Whole electrons as constraints: the isocyanomethyl radical (H₂CNC) as the C2–N bond stretches, (7e, 7o)

The model geometry is planar C2v, with these bond lengths in Å: C1–N 1.33; C2–N 1.19; C1–H1, C1–H2 1.09. Angles: C1–N–C2 180°, H1–C1–N 119°. From there C2–N is set to r = 1.19, 2.4, 3 and 3.8 Å, the pieces moving rigidly. At each point H is the Coulomb Hamiltonian of 7 electrons in the 7 active orbitals of a ²B₁ CASSCF/cc-pVDZ solution, with 7 inner orbitals (5 a₁, 2 b₂) kept full. This finite model is defined by its integrals in double precision, and its lower bounds say nothing about the continuum.

The active orbitals are rotated to diagonalize their Löwdin population on one side of the bond, A (C1, N, H1 and H2), assigned to A if that exceeds ½, and made natural within each side. At 3.8 Å, A has orbitals 1, 2 and 3 of these (C2v labels):
1 (b₁): π(C1–N); N 2p 52%, C1 2p 48%
2 (a₁): on N; N 2p 65%, N 2s 25%
3 (b₁): π*(C1–N); C1 2p 52%, N 2p 48%
4 (a₁): C2 2s
5 (b₁): C2 2pπ
6 (a₁): C2 2p
7 (b₂): C2 2p

E(r) is H's lowest doublet eigenvalue, in millihartree (mEh) from −131.338 hartree, and the stretching energy is E(3.8 Å) − E(1.19 Å). Do the density-matrix lower bounds share out fractions of an electron, and what does it buy to forbid that?

Energy bounds are rounded outwards (lower ones down, upper ones up). The gaps and percentages that follow come from the printed numbers.

⟨H⟩ is linear in the one- and two-electron density matrices (the moments), so its minimum under conditions that every state obeys is a lower bound, here certified in interval arithmetic. The minimizing moments are called the optimum. With annihilators a, occupations n = a†a and their total N, ⟨B†B⟩ ≥ 0 for any linear combination B of monomials aa (D), a†a† (Q) or a†a (G). For aaa (T1) or a†aa (T2), the three-electron terms cancel in ⟨B†B + BB†⟩ ≥ 0. With S_z = S = 1/2, the sum rules are ⟨X(N↑ − 4)⟩ = ⟨X(N↓ − 3)⟩ = ⟨XS₊⟩ = 0 for X = 1 or a†a.

A count K, meaning a sum of occupations with integer coefficients, has integer eigenvalues, so ⟨(K − j)(K − j − 1)⟩ ≥ 0 for every whole j. This cut is linear in the moments. It says that if ⟨K⟩ has the fractional part f, then K's variance is at least f(1 − f), where G only asks for 0.

Full CI gives a numerically exact trial state Ψ, and a stretching energy of 339.169 mEh. Each lower bound below is followed by its gap to the trial energy, as a share of that. N_A counts the active electrons on A, and is listed by its mean and variance (rounded and uncertified). A ! marks a variance that no state could have.
r | E ≤ | N_A in Ψ | E ≥ by DQG | its N_A | E ≥ by DQG+T1+T2 | its N_A
1.19 Å | −0.298 | 3.363, 0.659 | −8.20 (2.3%) | 3.364, 0.638 | −0.414 (0.034%) | 3.363, 0.658
2.4 Å | 291.364 | 3.269, 0.243 | 270.6 (6.1%) | 3.282, 0.191 ! | 290.806 (0.16%) | 3.269, 0.242
3 Å | 332.772 | 3.038, 0.047 | 311.3 (6.3%) | 3.145, 0.049 ! | 332.389 (0.11%) | 3.044, 0.049
3.8 Å | 338.871 | 3.002, 0.003 | 320.23 (5.5%) | 3.118, 0.006 ! | 338.828 (0.013%) | 3.003, 0.003
So at 3.8 Å, DQG shares the charge between the sides as no state or mixture of states could.

At 3.8 Å, Ψ has the leading weights |2102110⟩ 0.894, |0122110⟩ 0.060, |1112110⟩ 0.022, |2100112⟩ 0.021 (digits are occupations), and the mean occupations 1.86, 1.00, 0.14, 1.95, 1.00, 1.00, 0.05. The DQG optimum has 1.59, 1.38, 0.15, 1.91, 0.98, 0.83, 0.16. A search over coefficients 0 and ±1 now adds, at first one at a time, cuts that are violated by over 0.001 (n with no arrow counts both spins). Each line describes the optimum under the cuts above it, only the first few are shown, and a sum marked ≈ was taken before rounding. From DQG, each line's cut is the best of up to six tried, except an opening one for N_A.

From DQG, where E ≥ 320.23:
K = N_A = n₁ + n₂ + n₃ has the mean 1.587 + 1.377 + 0.155 ≈ 3.118 and, from its terms' variances and covariances, the variance 0.390 + 0.250 + 0.267 + 2(−0.169 − 0.227 − 0.055) ≈ 0.006, below 0.118×0.882 = 0.104 (in Ψ, 3.002 and 0.003). Imposing ⟨(K − 3)(K − 4)⟩ ≥ 0 gives E ≥ 324.44, with 23% of the gap closed.
K = n₁↓ + n₂↑ + n₃↓ + n₄↑ − n₄↓ has the mean 1.350 and the variance 0.128, below 0.350×0.650 = 0.228 (in Ψ, 1.345 and 0.255). Imposing ⟨(K − 1)(K − 2)⟩ ≥ 0 gives E ≥ 324.95, with 25% of the gap closed so far.
K = n₂↑ + n₃↓ + n₄↑ + n₆ − n₃↑ − n₄↓ − n₅ − n₇↓ has the mean 0.343 and the variance 0.122, below 0.343×0.657 = 0.225 (in Ψ, 0.320 and 0.284). Imposing ⟨K(K − 1)⟩ ≥ 0 gives E ≥ 324.99, with 26% of the gap closed so far.
K = n₂↓ + n₃↑ + n₄↓ − n₃↓ − n₄↑ has the mean 0.733 and the variance 0.146, below 0.733×0.267 = 0.196 (in Ψ, 0.657 and 0.262). Imposing ⟨K(K − 1)⟩ ≥ 0 gives E ≥ 325.16, with 26% of the gap closed so far.
K = n₁↑ + n₂↑ + n₃↑ + n₄↓ + n₅↑ + n₆↑ + n₇↑ − n₄↑ − n₅↓ − n₆↓ − n₇↓ has the mean 2.701 and the variance 0.148, below 0.701×0.299 = 0.210 (in Ψ, 2.667 and 0.222). Imposing ⟨(K − 2)(K − 3)⟩ ≥ 0 gives E ≥ 325.68, with 29% of the gap closed so far.

At 2.4 Å, the orbitals are 1 [π(C1–N), b₁], 2 [on N, a₁], 3 [π*(C1–N), b₁], 4 [C2 2s, a₁], 5 [C2 2pπ, b₁], 6 [C2 2p, a₁] and 7 [C2 2p, b₂], with the first 3 on A. Ψ has the leading weights |2102110⟩ 0.613, |2202100⟩ 0.264, |0122110⟩ 0.039, |2002120⟩ 0.020, and the mean occupations 1.87, 1.27, 0.13, 1.94, 1.00, 0.73, 0.05. The DQG optimum has 1.77, 1.36, 0.15, 1.92, 1.00, 0.63, 0.16.

From DQG, where E ≥ 270.6:
K = N_A = n₁ + n₂ + n₃ has the mean 3.282 and the variance 0.191, below 0.282×0.718 = 0.202 (in Ψ, 3.269 and 0.243). Imposing ⟨(K − 3)(K − 4)⟩ ≥ 0 gives E ≥ 270.8, with 1.0% of the gap closed.
K = n₁ + n₂↓ + n₃ has the mean 2.655 and the variance 0.187, below 0.655×0.345 = 0.226 (in Ψ, 2.688 and 0.218). Imposing ⟨(K − 2)(K − 3)⟩ ≥ 0 gives E ≥ 272.28, with 8.1% of the gap closed so far.
K = n₁ + n₂↑ + n₃ has the mean 2.543 and the variance 0.212, below 0.543×0.457 = 0.248 (in Ψ, 2.578 and 0.247). Imposing ⟨(K − 2)(K − 3)⟩ ≥ 0 gives E ≥ 273.95, with 16% of the gap closed so far.
K = n₅ + n₇↑ has the mean 1.098 and the variance 0.068, below 0.098×0.902 = 0.088 (in Ψ, 1.029 and 0.030). Imposing ⟨(K − 1)(K − 2)⟩ ≥ 0 gives E ≥ 274.04, with 17% of the gap closed so far.

The lower bounds after up to 107 such cuts each (at most 12 a round), with the share of each gap that the cut for N_A alone closes, and that all of them close (– if the search found none violated by over 0.001 at the start, or there was no gap):
r | DQG and cuts | N_A alone | all cuts | DQG+T1+T2 and cuts | N_A alone | all cuts
1.19 Å | −8.10 (2.3%) | – | 1.3% | −0.414 (0.034%) | – | –
2.4 Å | 274.63 (4.9%) | 1.0% (E ≥ 270.8) | 19% | 290.806 (0.16%) | – | –
3 Å | 317.84 (4.4%) | 13% (E ≥ 313.99) | 30% | 332.431 (0.10%) | – | 11%
3.8 Å | 326.86 (3.5%) | 23% (E ≥ 324.44) | 36% | 338.828 (0.013%) | – | –

At 3.8 Å, DQG with cuts (18 s, the whole search included) is still looser than DQG+T1+T2 without (5.5 s). In this orbital space the stretching energy is at least 320.23 − (−0.298) = 320.528 mEh by DQG, and at least 338.828 − (−0.298) = 339.126 by DQG+T1+T2.